Local energies of the spin-1 XXZ bond-alternating chain

Each cell n ∈ ℤ has spins aₙ and bₙ of length 1 (ħ = 1), and

H = Σₙ [aˣₙbˣₙ + aʸₙbʸₙ + 2 (aᶻₙbᶻₙ + bˣₙaˣₙ₊₁ + bʸₙaʸₙ₊₁) + 4 bᶻₙaᶻₙ₊₁].

Bound the ground-state energy per cell, e, by Barta's inequality with Jastrow functions.

Bounds are rounded outwards (lower ones down, upper ones and ⟨H⟩ up), but a fraction's decimal after ≈ is rounded to the nearest. Gaps come from the printed bounds.

Turning every aₙ by π about z leaves no positive off-diagonal element. The ground state is then nonnegative, so for any ψ > 0, e is an average of the local energy Hψ/ψ per cell over configurations, and at least its minimum. For spins of length s and z component m, put ψ = φ Π √binomial(2s, s + m). A step from m to m ± 1 then contributes s ∓ m in place of a square root. A pattern lists the sites in the order a₁, b₁, a₂, … and repeats. In patterns, +, 0 and − are m = 1, 0 and −1.

For φ = 1 the local energy is 6 on ++, −3 on +0, −12 on +−, 1.5 on +++0, −6 on ++−− and −7.5 on +0+−, and a search of all patterns finds nothing lower than −12.

For φ = Πₙ u^((aᶻₙ)² + (bᶻₙ)²), lowering aᶻₙ and raising bᶻₙ multiplies φ by u^(−2aᶻₙ + 2bᶻₙ + 2); lowering bᶻₙ and raising aᶻₙ₊₁, by u^(−2bᶻₙ + 2aᶻₙ₊₁ + 2) (with the values before the move).

pattern | local energy | at u = 5/3
++ | 6 | 6.0000
+0 | −3 | −3.0000
+− | −6 − 6u⁻² | −8.1600
00 | −3u² | −8.3333
+00− | −3 − 2u⁻² − u² | −6.4978

Each piece of the local energy depends on at most two consecutive spins, so a configuration is a path through overlapping words, and the lowest is a cycle. The table shows a few, including the lowest from a search of them all, the pattern 00, so e ≥ −25/3 ≈ −8.3333.

For φ = Πₙ u^(aᶻₙbᶻₙ) v^(bᶻₙaᶻₙ₊₁), lowering aᶻₙ and raising bᶻₙ multiplies φ by u^(aᶻₙ − bᶻₙ − 1) v^(−bᶻₙ₋₁ + aᶻₙ₊₁); lowering bᶻₙ and raising aᶻₙ₊₁, by u^(−aᶻₙ + bᶻₙ₊₁) v^(bᶻₙ − aᶻₙ₊₁ − 1).

pattern | local energy | at u = 2/3, v = 2/5
++ | 6 | 6.0000
+0 | −v − 2u | −1.7333
+− | −6 − 2uv² − 4u²v | −6.9244
00 | −u⁻¹ − 2v⁻¹ | −6.5000
+00− | −2 − 0.5(u⁻²v⁻¹ + u²v⁻¹) − 3v | −6.5681
+−−+ | 2 − 2uv⁻² | −6.3333

With words of four spins, the search finds no cycle below the pattern +−, so e ≥ −1558/225 ≈ −6.9244.

A matrix-product state of bond dimension 32 gives e ≤ −6.620. Each row below optimizes one factor for every product of z components of its type and of even degree. Distances count places in the order above. The factors printed above were simplified, so a row of the same type can do better. A gap is the distance to −6.620 as a fraction of |e| ≈ 6.620.

products | factors | e ≥ | gap | some lowest patterns | ⟨H⟩ in ψ | time
one site | 2 | −8.197 | 24% | +−, 00, −+ | −2.353 | 0.01 s
pairs, distance ≤ 1 | 4 | −6.827 | 3.1% | +−, 00, −+ | −5.552 | 0.02 s
pairs, distance ≤ 2 | 6 | −6.827 | 3.1% | +−, 00, −+ | −4.620 | 0.02 s
pairs, distance ≤ 3 | 8 | −6.767 | 2.2% | +−, −+, +−−+ | −5.604 | 0.07 s
degree ≤ 4, distance ≤ 1 | 6 | −6.757 | 2.1% | +−, 00, −+ | −5.695 | 0.01 s
degree ≤ 4, distance ≤ 2 | 16 | −6.742 | 1.8% | +−, 00, −+ | −5.191 | 0.04 s

So local energies and that state give −6.742 ≤ e ≤ −6.620. The lower bound comes from the optimized factors of the row “degree ≤ 4, distance ≤ 2”, by a separate certificate that is not printed. For comparison, locally translation-invariant density matrices on six spins give e ≥ −6.641 (1 s), a gap of 0.021, which is 5.8 times narrower than the 0.122 of local energies. Altogether, with those density matrices, −6.641 ≤ e ≤ −6.620.